3-state Potts model on the edge-centred cubic lattice, with J₁, J₂, J₃ and J₃′

The infinite edge-centred cubic lattice consists of the integer points (x, y, z) with no odd coordinate (type A) or one (type B), with metric R² = x² + y² + z². Each site has one of 3 colours s, and H = Σ J δ(sᵢ, sⱼ), counting each pair once, with couplings labelled by symmetry class.

class | R² | example | pairs per site
1 | 1 | (0,0,0) to (1,0,0), A–B | 3/2
2 | 2 | (1,0,0) to (0,1,0), B–B | 3
3 | 4 | (0,1,0) to (2,1,0), B–B, no site at its midpoint | 3/2
3′ | 4 | (0,0,0) to (2,0,0), A–A | 3/4

Bound the ground-state energy per site, E₀, for (J₁, J₂, J₃, J₃′) = (−8, 2, 6, 1), (−6, 1, 1, −1) and (8, 5, 1, −1).

With spatial averages P = ⟨δ(sᵢ, sⱼ)⟩, the energy per site is E = (3/2)J₁P₁ + 3J₂P₂ + (3/2)J₃P₃ + (3/4)J₃′P₃′. An inequality that holds in every state of a small cluster can be averaged over all the cluster's symmetry images. That makes it a linear constraint on these moments in any configuration, periodic or not. Below, a, b, c, … are the values on a cluster's sites, in order, and brackets give the classes of their pairs. Each step adds a constraint that the last optimum violates, and minimizes E again. The steps were picked from a wider search, with the final certificate known.

For (−8, 2, 6, 1), E = −12P₁ + 6P₂ + 9P₃ + (3/4)P₃′. Term by term, E ≥ −12 at the moments (P₁, P₂, P₃, P₃′) = (1, 0, 0, 0).
On the right triangle a (0,0,0), b (1,0,0), c (0,1,0) [ab, ac in class 1; bc in 2], weights −1, 1, 1 give ⟨Σ N²⟩ = 3 − 4P₁ + 2P₂ ≥ 1, or L₁ = 1 − 2P₁ + P₂ ≥ 0. Here N is the total weight of the sites of one colour, and 3 integers with a given sum have the least Σ N² when as equal as possible. It was −1 at the last optimum; now linear programming gives E ≥ −6 at (1, 1, 0, 0).
On the straight row a (0,0,0), b (1,0,0), c (2,0,0) [ab, bc in 1; ac in 3′], weights 1, −1, 1 give ⟨Σ N²⟩ = 3 − 4P₁ + 2P₃′ ≥ 1, or L₂ = 1 − 2P₁ + P₃′ ≥ 0. It was −1, but (1/2, 0, 0, 0) still reaches −6.
On the tetrahedron a (0,0,0), b (1,0,0), c (0,1,0), d (0,0,1) [ab, ac, ad in 1; bc, bd, cd in 2], weights −1, 1, 1, 1 give ⟨Σ N²⟩ = 4 − 6P₁ + 6P₂ ≥ 1+1, or L₃ = 1 − 3P₁ + 3P₂ ≥ 0. It was −1/2; now E ≥ −23/4 at (2/3, 1/3, 0, 1/3).
The certificate is E + 23/4 = (9/2)L₁ + (3/4)L₂ + (1/2)L₃ + 9P₃, in which no term is negative. From above, a search of periodic cells suggests colour 1 at (0,0,0), (0,1,0), (0,3,0), (0,0,1), (0,0,2), (1,0,2), (3,0,2), (0,0,3); colour 2 at (0,2,0), (1,2,0), (3,2,0), (2,0,1), (0,2,1), (2,0,2), (2,1,2), (2,3,2), (2,0,3), (0,2,3); otherwise colour 3, with periods (4,0,0), (0,4,0), (0,0,4) (32-site cell). Per cell 32 of 48, 32 of 96, 0 of 48 and 8 of 24 pairs are alike, which matches the optimum, so E₀ = −23/4.
Relative to the ordering energy (a uniformly random configuration’s energy minus this one’s), 5/4 + 23/4 = 7, the gap went 89%, 3.6%, 3.6%, 0, and dropping one constraint reopens it to 21% (L₁), 3.6% (L₂) or 3.6% (L₃). For general couplings the multipliers are (−3J₁ − 6J₂ − 3J₃′)/2 on L₁, 3J₃′/4 on L₂, (J₁ + 4J₂ + J₃′)/2 on L₃ and 3J₃/2 on P₃. Varying J₃′ alone, the proof holds for 0 ≤ J₃′ ≤ 4. Below 0 the structure is beaten by colour 1 at (0,1,0), (0,3,0); colour 2 at (0,0,0), (1,0,0), (3,0,0), (0,0,1), (0,0,3); otherwise colour 3, with periods (2,2,2), (2,−2,2), (−2,2,2) (16-site cell), with moments (2/3, 1/3, 0, 1/2). Above 4 it is beaten by colour 1 at (0,0,0), (0,1,0), (0,3,0), (0,0,1), (0,0,3); colour 2 at (0,2,0), (1,2,0), (2,0,1), (0,2,1), (1,0,2); otherwise colour 3, with periods (2,2,2), (2,−2,2), (−2,2,2) (16-site cell), with moments (7/12, 1/4, 0, 1/6).

For (−6, 1, 1, −1), E = −9P₁ + 3P₂ + (3/2)P₃ − (3/4)P₃′. With L₁ to L₃, E ≥ −27/4 at (1, 1, 0, 1).
On (1,0,0), (0,1,0), (2,1,0) [ab, ac in 2; bc in 3], weights −1, 1, 1 give ⟨Σ N²⟩ = 3 − 4P₂ + 2P₃ ≥ 1, or L₄ = 1 − 2P₂ + P₃ ≥ 0. It was −1; now E ≥ −6 at (3/4, 1/2, 0, 1).
On the rectangle a (2,0,0), b (2,1,0), c (0,1,0), d (0,0,0) [ab, cd in 1; bc in 3; da in 3′], one of a = b, b ≠ c, c = d, d = a must fail. Their failure rates obey 2(1 − P₁) + (P₃) + (1 − P₃′) ≥ 1, or L₅ = 2 − 2P₁ + P₃ − P₃′ ≥ 0. It was −1/2; now E ≥ −45/8 at (3/4, 1/2, 0, 1/2).
The certificate is E + 45/8 = (15/4)L₁ + (3/8)L₄ + (3/4)L₅ + (3/8)P₃. Take colour 1 at (0,0,0), (1,0,0), (3,0,0), (0,1,0), (0,3,0), (0,0,1), (0,0,3); otherwise colour 2, with periods (2,2,2), (2,−2,2), (−2,2,2) (16-site cell). Per cell 18 of 24, 24 of 48, 0 of 24 and 6 of 12 pairs are alike, which matches the optimum, so E₀ = −45/8.
Relative to the ordering energy, −7/4 + 45/8 = 31/8, the gap went 29%, 9.7%, 0, and dropping one constraint reopens it to 16% (L₁) or 9.7% (L₅). Dropping just L₄ costs nothing. As P₁ = 3/4 − (1/2)L₁ − (1/4)L₄ + (1/4)P₃, any configuration within ε of E₀ has 3/4 − (2/3)ε ≤ P₁ ≤ 3/4 + (2/3)ε.

For (8, 5, 1, −1), E = 12P₁ + 15P₂ + (3/2)P₃ − (3/4)P₃′. With L₁ to L₅, E ≥ −3/4 at (0, 0, 0, 1).
On the sites of L₃, unit weights give ⟨Σ N²⟩ = 4 + 6P₁ + 6P₂ ≥ 4+1+1, or L₆ = −1 + 3P₁ + 3P₂ ≥ 0. It was −1; now E ≥ 13/4 at (1/3, 0, 0, 1).
On the square a (1,0,0), b (0,1,0), c (2,1,0), d (1,2,0) [ab, ac, bd, cd in 2; ad, bc in 3], unit weights give ⟨Σ N²⟩ = 4 + 8P₂ + 4P₃ ≥ 4+1+1, or L₇ = −1 + 4P₂ + 2P₃ ≥ 0. It was −1; now E ≥ 4 at (1/12, 1/4, 0, 1).
The certificate is E − 4 = 4L₆ + (3/4)L₇ + (3/4)(1 − P₃′). Take colour 1 at (2,1,0), (2,3,0), (0,0,1), (0,2,1), (2,1,2), (2,3,2), (0,0,3), (0,2,3); colour 2 at (1,0,0), (3,0,0), (0,1,0), (0,3,0), (2,2,1), (1,0,2), (3,0,2), (1,2,2), (3,2,2), (2,2,3); otherwise colour 3, with periods (4,0,0), (0,4,0), (0,0,4) (32-site cell). Per cell 12 of 48, 8 of 96, 16 of 48 and 24 of 24 pairs are alike, and the moments are (1/4, 1/12, 1/3, 1), so E₀ = 4.
Relative to the ordering energy, 37/4 − 4 = 21/4, the gap went 90%, 14%, 0, and dropping one constraint reopens it to 76% (L₆) or 14% (L₇). The simpler choice of colour 1 at (0,1,0), (0,3,0), (1,0,2), (1,2,2); colour 2 at (1,2,0), (0,0,1), (0,1,2), (0,3,2), (0,0,3); otherwise colour 3, with periods (2,0,0), (0,4,0), (0,0,4) (16-site cell) has moments (1/4, 1/12, 5/12, 1), so the certificate's nonzero term is L₇ = 1/6, and it lies (3/4)·(1/6) = 1/8 above the lower bound.

The searches whose results were kept took 0.4 s.